Weighted clusters for the spin-1/2 Heisenberg model on a bond-depleted face-centred cubic lattice, J = (0.5, 1, 0.2, −0.5)

Spins 1/2 sit on an infinite face-centred cubic lattice with 1/4 of its bonds removed. Its 3D cell has four sites (A1, A2, B1, B2), and A2(0,−1,0) is A2 shifted by (0,−1,0) cells. Each cell's 18 bonds form four symmetry classes:
class 1, J₁ = 0.5: A1–A2, A1–A2(0,−1,0), A1–A2(1,−1,0) (making sheets)
class 2, J₂ = 1: A1–B2, A1–B2(1,0,0), A1–B2(1,−1,0), A2–B1, A2–B1(1,0,0), A2–B1(0,1,0) (making sheets)
class 3, J₃ = 0.2: B1–B2(0,0,1), B1–B2(1,0,1), B1–B2(0,1,1) (making sheets)
class 4, J₄ = −0.5: A1–A1(1,0,0), A1–A1(0,1,0), A1–A1(1,−1,0), A2–A2(1,0,0), A2–A2(0,1,0), A2–A2(1,−1,0) (making sheets)
H = Σ J Sᵢ·Sⱼ counts each bond once, with ħ = 1. Bound the ground-state energy per site, e.

Bounds are rounded outwards (lower ones down, upper ones up). Unless stated otherwise, gaps and percentages come from the printed numbers.

Let c₁, c₂, c₃, c₄ be the means of ⟨S·S⟩ over each class. Then e = 0.375 c₁ + 1.5 c₂ + 0.15 c₃ − 0.75 c₄. Adding angular momenta shows −c₄ ≥ −1/4 on a bond, c₁ + 3c₂ ≥ −3/2 on a four-arm star (A1, A2, B2, B2(1,0,0), B2(1,−1,0)), 3c₂ + c₃ ≥ −3/2 on a four-arm star (B1, A2, A2(−1,0,0), A2(0,−1,0), B2(0,0,1)) and 3c₁ + 3c₂ ≥ −2 on a six-arm star (A1, A2, B2, A2(0,−1,0), B2(1,0,0), A2(1,−1,0), B2(1,−1,0)). Multiplying by 0.75, 0.3375, 0.15 and 0.0125 and summing gives e ≥ −0.9438.

Any state bounds e from above. These repeat a unit along the given cell vectors, perhaps with commuting or disjoint gates on top, so that interval arithmetic can evaluate them on the infinite lattice.
optimized unit | repeated by | e ≤
four unentangled spins | (1,0,0) (0,1,0) (0,0,1) | −0.6937
four spins with 18 commuting gates exp(−iθSᶻSᶻ), one a bond, in local axes | (1,0,0) (0,1,0) (0,0,1) | −0.7878
one 16-site cluster | (2,−2,0) (1,1,0) (1,0,1) | −0.7572
one 16-site cluster joined by four 4-site gates | (2,0,0) (1,1,1) (0,2,0) | −0.7900

For Anderson's cluster bound, spread one cell's total couplings, 1.5 for c₁, 6 for c₂, 0.6 for c₃ and −3 for c₄, over the matching terms in a cluster, to make an operator W. Averaged over its symmetry copies, ⟨W⟩ = 4e in the ground state, so e ≥ λ/4 for its lowest eigenvalue λ. The weights can be tuned, and other terms added with weights that cancel over equivalent places, since neither changes that average. These are six of 47 clusters tried with tuned weights, each the best trade-off of bound and simplicity in its size range, except V, picked as a weaker contrast:
I, a triangle with four of its 20 neighbours: A1, B2, A1(−1,0,0), A1(−1,1,0), A1(0,−1,0), A2(0,−1,0), B1(0,−1,−1)
II, a square with five of its 18 neighbours: A1, B2, B1(0,0,−1), B2(1,0,0), A2, A1(0,1,0), A1(−1,1,0), A1(1,0,0), A1(−1,0,0)
III, a square with seven of its 18 neighbours: A1, B2, B1(0,0,−1), B2(1,0,0), A2, A1(0,1,0), A1(−1,1,0), A1(1,0,0), A1(−1,0,0), A1(0,−1,0), A1(1,−1,0)
IV, a square with nine of its 18 neighbours: A1, B2, B1(0,0,−1), B2(1,0,0), B2(0,1,0), A2, A1(0,1,0), A1(−1,1,0), B2(1,−1,0), A1(1,0,0), A1(−1,0,0), A2(0,−1,0), A2(1,−1,0)
V, B1 with its six neighbours and six further sites: B1, A2, A2(−1,0,0), A2(0,−1,0), B2(0,0,1), B2(1,0,1), B2(0,1,1), A1, A1(−1,0,0), A1(−1,1,0), A2(1,−1,0), A2(−1,1,0), A2(−1,−1,0)
VI, a tetrahedron with nine of its 24 neighbours and one further site: A1, A2, A1(0,1,0), A1(−1,1,0), B2, B2(1,0,0), B2(0,1,0), B1(0,0,−1), A1(1,0,0), A1(−1,0,0), A1(−1,2,0), B2(1,1,0), B2(1,−1,0), B2(−1,1,0)

The table has certified lower bounds on e, with the number of free weights in brackets. The gap is from a row's best bound to the best trial state's energy, relative to that energy's magnitude, 0.7900.
cluster | sites | bonds by class | equal weights | tuned weights | added pair terms | added four-site terms | gap | seconds
I | 7 | 3+3+1+5 | −0.9704 | −0.9510 (4) | −0.9485 (5) | −0.9453 (11) | 20% | 0.1
II | 9 | 3+6+2+7 | −0.9492 | −0.9254 (6) | −0.9247 (7) | −0.9242 (47) | 17% | 0.4
III | 11 | 3+6+2+12 | −0.9408 | −0.8969 (9) | −0.8891 (15) | −0.8867 (140) | 12% | 20
IV | 13 | 7+9+3+10 | −0.9254 | −0.8779 (13) | −0.8660 (26) | not run | 9.6% | 4
V | 13 | 9+3+3+12 | −0.9443 | −0.9178 (3) | −0.9120 (4) | −0.9107 (11) | 15% | 3
VI | 14 | 3+12+3+9 | −0.9198 | −0.8891 (3) | −0.8767 (6) | not run | 11% | 3
On IV, tuned weights close 35% of the gap from −0.9254 and added pair terms 8.8%. The 11 sites of III beat the 13 of V by 0.024.

Number the sites of IV from 1 to 13. Each row's terms share its weight evenly.
for | terms | equal weight | mean in a ground state of that W | tuned weight
c₁ | 1–6 | 3/14 | −0.277 | 0.52
c₁ | 1–12, 1–13 | 3/7 | −0.274 | 1.04
c₁ | 6–7, 6–8 | 3/7 | −0.317 | −0.03
c₁ | 10–13, 11–12 | 3/7 | −0.363 | −0.03
c₂ | 1–2, 1–4 | 4/3 | −0.303 | 3.15
c₂ | 1–9 | 2/3 | −0.444 | 1.21
c₂ | 2–8, 4–7 | 4/3 | −0.365 | 0.62
c₂ | 2–11, 4–10 | 4/3 | −0.467 | 0.69
c₂ | 5–7, 5–8 | 4/3 | −0.426 | 0.33
c₃ | 2–3, 3–4 | 0.4 | −0.275 | 0.57
c₃ | 3–5 | 0.2 | −0.315 | 0.03
c₄ | 1–7, 1–8 | −0.6 | 0.212 | −3.68
c₄ | 1–10, 1–11 | −0.6 | 0.224 | −1.19
c₄ | 6–12, 6–13 | −0.6 | 0.242 | 0.29
c₄ | 7–8 | −0.3 | 0.227 | 0.7
c₄ | 7–10, 8–11 | −0.6 | 0.225 | 0.73
c₄ | 12–13 | −0.3 | 0.241 | 0.15
Equal weights let c₂ be −0.467 on 2–11 but −0.303 on the equivalent 1–2. Tuning gives these two terms the weights 0.35 and 1.6, and both means become −0.366 in a mixture of the tuned W's lowest states. For total Sᶻ = 1/2, 3/2, 5/2, 7/2, 9/2, W's lowest levels are −3.5116, −3.4268, −3.2681, −2.9789, −2.3888, and no other sector goes below the least of them. With these rounded weights, interval Cholesky factorization proves W ≥ −3.5117, so e ≥ −0.8780. The table's −0.8779 comes from a separate certificate, with the weights tuned to seven decimals.

That optimum still tells apart operators that the lattice makes equivalent. Added terms equalize the sets (a), (b) and (c) in turn, each the best of up to four tried, using seven of the 13 further free weights.
set | added terms | mean just before its turn | weight
(a) | S·S on 2–10, 4–11 | −0.248 | 0.287
(a) | S·S on 5–10, 5–11 | −0.259 | 0.084
(a) | S·S on 7–9, 8–9 | −0.327 | −0.371
(b) | S·S on 2–6, 4–6 | 0.235 | −0.231
(b) | S·S on 2–12, 4–13 | 0.231 | −0.295
(b) | S·S on 5–6 | 0.240 | 0.167
(b) | S·S on 9–12, 9–13 | 0.243 | 0.359
(c) | S·S on 1–5 | −0.253 | 0.237
(c) | S·S on 2–7, 4–8 | −0.268 | −0.051
(c) | S·S on 9–10, 9–11 | −0.285 | −0.186
The 17 earlier weights are now 0.555, 0.984, −0.035, −0.004, 3.131, 1.287, 0.654, 0.771, 0.157, 0.573, 0.027, −3.717, −1.032, 0.215, 0.183, 1.215, 0.136. With this rounding, W ≥ −3.4815, so e ≥ −0.8704, a gain of 0.0076. With unrounded weights, the three steps bring 82%, 10% and 8% of the gain. The table's −0.8660 comes from a separate certificate, with all 26 free weights tuned to seven decimals.

The best lower bound is the table's entry for IV with added pair terms, whose certificate isn't printed. So −0.8660 ≤ e ≤ −0.7900, which is 0.0963 to 0.1723 below the unentangled state's −0.6937. Quantum Monte Carlo on 1600 sites at temperature 1/40 gives an uncertified −0.7998 ± 0.0002, 87% of the way from the lower bound to the upper.
uncertified mean | optimum of cluster IV | best trial state | difference × coefficient in e
c₁ | −0.2835 | −0.2368 | 0.0175
c₂ | −0.3564 | −0.3358 | 0.0309
c₃ | −0.3097 | −0.2123 | 0.0146
c₄ | 0.2381 | 0.2210 | 0.0128
The last column adds up to 0.0758, which differs from cluster IV's gap of 0.0760 owing to rounding.

Retuning cluster IV, without added terms, at other values of J₄ gives these bounds, beside its uncertified means:
J₄ | e ≥ | c₁ | c₂ | c₃ | c₄
−1.1 | −1.0952 | −0.28 | −0.36 | −0.33 | 0.24
−0.9 | −1.0223 | −0.28 | −0.36 | −0.33 | 0.24
−0.7 | −0.9498 | −0.28 | −0.36 | −0.33 | 0.24
−0.3 | −0.8069 | −0.27 | −0.37 | −0.32 | 0.24
−0.1 | −0.7370 | −0.26 | −0.37 | −0.32 | 0.23
0.3 | −0.6040 | −0.24 | −0.37 | −0.30 | 0.21
Used as a trial state at another J₄, the original ground state has energy e + (1.5 c₄)(J₄ + 0.5), which can't be below that row's bound. Since e ≤ −0.7900, J₄ = 0.3 gives c₄ ≥ (−0.6040 + 0.7900)/1.2 ≥ 0.155.